The Neumann gap of a polyomino of 24 squares

· · · · A B · ·
· · C D E F G ·
· · H I J K L ·
· M N O · P Q R
S T U · · V W ·
· X · · · · · ·

With ∂ψ/∂n = 0 on the boundary of these 24 unit squares, the continuum −∇² has λ₁ = 0. Bound λ₂. Does the Payne–Weinberger bound for convex regions survive?

Bounds are rounded outwards (lower ones down, upper ones up). Widths and ratios come from the printed bounds.

Let m be the mean of ψ on a square. Over adjacent pairs, Σ(m − m′)² ≤ ∫|∇ψ|², and the variance within the squares is at most ∫|∇ψ|²/π². Adding the variances between and within them gives 1/λ₂ ≤ 1/a + 1/π², where a is the gap of the squares' graph Laplacian.

Dropping BF, CH, EJ, FK, GL, NO, PQ, TU and VW leaves a tree. Join every pair of squares by its path. By Cauchy–Schwarz, 24/a is at most the largest total length of the paths through one link.

link | smaller side | sizes | each side's summed distances to it | total length
IJ | JKLPQRVW | 8, 16 | 19, 43 | 8×16 + 16×19 + 8×43 = 776
JK | KLPQRVW | 7, 17 | 12, 59 | 7×17 + 17×12 + 7×59 = 736
HI | HMNSTUX | 7, 17 | 16, 47 | 7×17 + 17×16 + 7×47 = 720
DI | ABCDEFG | 7, 17 | 12, 51 | 7×17 + 17×12 + 7×51 = 680
HN | MNSTUX | 6, 18 | 10, 64 | 6×18 + 18×10 + 6×64 = 672
DE | ABEFG | 5, 19 | 6, 69 | 5×19 + 19×6 + 5×69 = 554
MN | MSTX | 4, 20 | 5, 83 | 4×20 + 20×5 + 4×83 = 512
KL | LQRW | 4, 20 | 5, 79 | 4×20 + 20×5 + 4×79 = 496
MT | STX | 3, 21 | 2, 103 | 3×21 + 21×2 + 3×103 = 414
LQ | QRW | 3, 21 | 2, 99 | 3×21 + 21×2 + 3×99 = 402
AE | AB | 2, 22 | 1, 91 | 2×22 + 22×1 + 2×91 = 248
EF | FG | 2, 22 | 1, 91 | 2×22 + 22×1 + 2×91 = 248
KP | PV | 2, 22 | 1, 85 | 2×22 + 22×1 + 2×85 = 236
ST | S | 1, 23 | 0, 125 | 23 + 125 = 148
TX | X | 1, 23 | 0, 125 | 23 + 125 = 148
QR | R | 1, 23 | 0, 121 | 23 + 121 = 144
QW | W | 1, 23 | 0, 121 | 23 + 121 = 144
AB | B | 1, 23 | 0, 113 | 23 + 113 = 136
FG | G | 1, 23 | 0, 113 | 23 + 113 = 136
PV | V | 1, 23 | 0, 107 | 23 + 107 = 130
NU | U | 1, 23 | 0, 91 | 23 + 91 = 114
CD | C | 1, 23 | 0, 79 | 23 + 79 = 102
IO | O | 1, 23 | 0, 69 | 23 + 69 = 92

So a ≥ 3/97 and λ₂ ≥ 0.0308. The full Laplacian has the diagonal (2, 2, 2, 3, 4, 4, 2, 3, 4, 3, 4, 3, 2, 4, 2, 3, 4, 1, 1, 4, 2, 2, 2, 1). With 0.0903 taken off it, the pivots are 1.91, 1.39, 1.91, 2.39, 2.77, 2.50, 1.51, 2.25, 2.69, 1.83, 2.44, 1.44, 1.91, 2.71, 0.598, 2.03, 1.85, 0.369, 0.910, 1.92, −0.959, 1.99, 1.66, 0.00072. Only U's is negative, so a > 0.0903 and λ₂ ≥ 0.0894. From above, try a bilinear ψ with these corner values:

  ·   ·   ·   ·  −6  −7  −8   ·   ·
  ·   ·   6   4  −3  −7 −10 −12   ·
  ·   ·   8   5   0  −7 −12 −13   ·
  ·  19  15  10   4 −10 −14 −17 −18
 24  22  19  15  10 −17 −17 −18 −18
 24  23  22  19   · −18 −18 −18   ·
  ·  24  24   ·   ·   ·   ·   ·   ·

Summed from A to X, ∫|∇ψ|² = (60 + 34 + 52 + 244 + 204 + 106 + 28 + 316 + 304 + 712 + 160 + 82 + 148 + 244 + 364 + 190 + 52 + 4 + 16 + 52 + 148 + 6 + 4 + 16)/6 = 591, ∫ψ² = (1218 + 2320 + 1216 + 202 + 750 + 2968 + 4984 + 3406 + 964 + 724 + 4240 + 7096 + 12730 + 7954 + 3604 + 7660 + 9826 + 11344 + 19468 + 16666 + 12730 + 11028 + 11344 + 19468)/36 = 28985/6 and ∫ψ = 3/4. Without its mean, ψ gives λ₂ ≤ 0.123. On triangles of diameter h, Crouzeix–Raviart elements with Liu's correction, and conforming linear ones, give these lower and upper bounds:

h | edges | lower | upper | width/upper | time
1 | 160 | 0.098 | 0.123 | 20% | 20 ms
1/2 | 608 | 0.1045 | 0.1140 | 8.3% | 30 ms
1/4 | 2368 | 0.1071 | 0.1109 | 3.4% | 60 ms
1/8 | 9344 | 0.1081 | 0.1097 | 1.5% | 0.5 s (also bounding λ₃ to λ₆)

The farthest corners are 8 apart across and 2 in height. For a convex region, Payne and Weinberger would give λ₂ ≥ π²/68 = 0.145. Here that is false: it is 1.32 times the upper bound 0.1097, and the bilinear trial state already refutes it.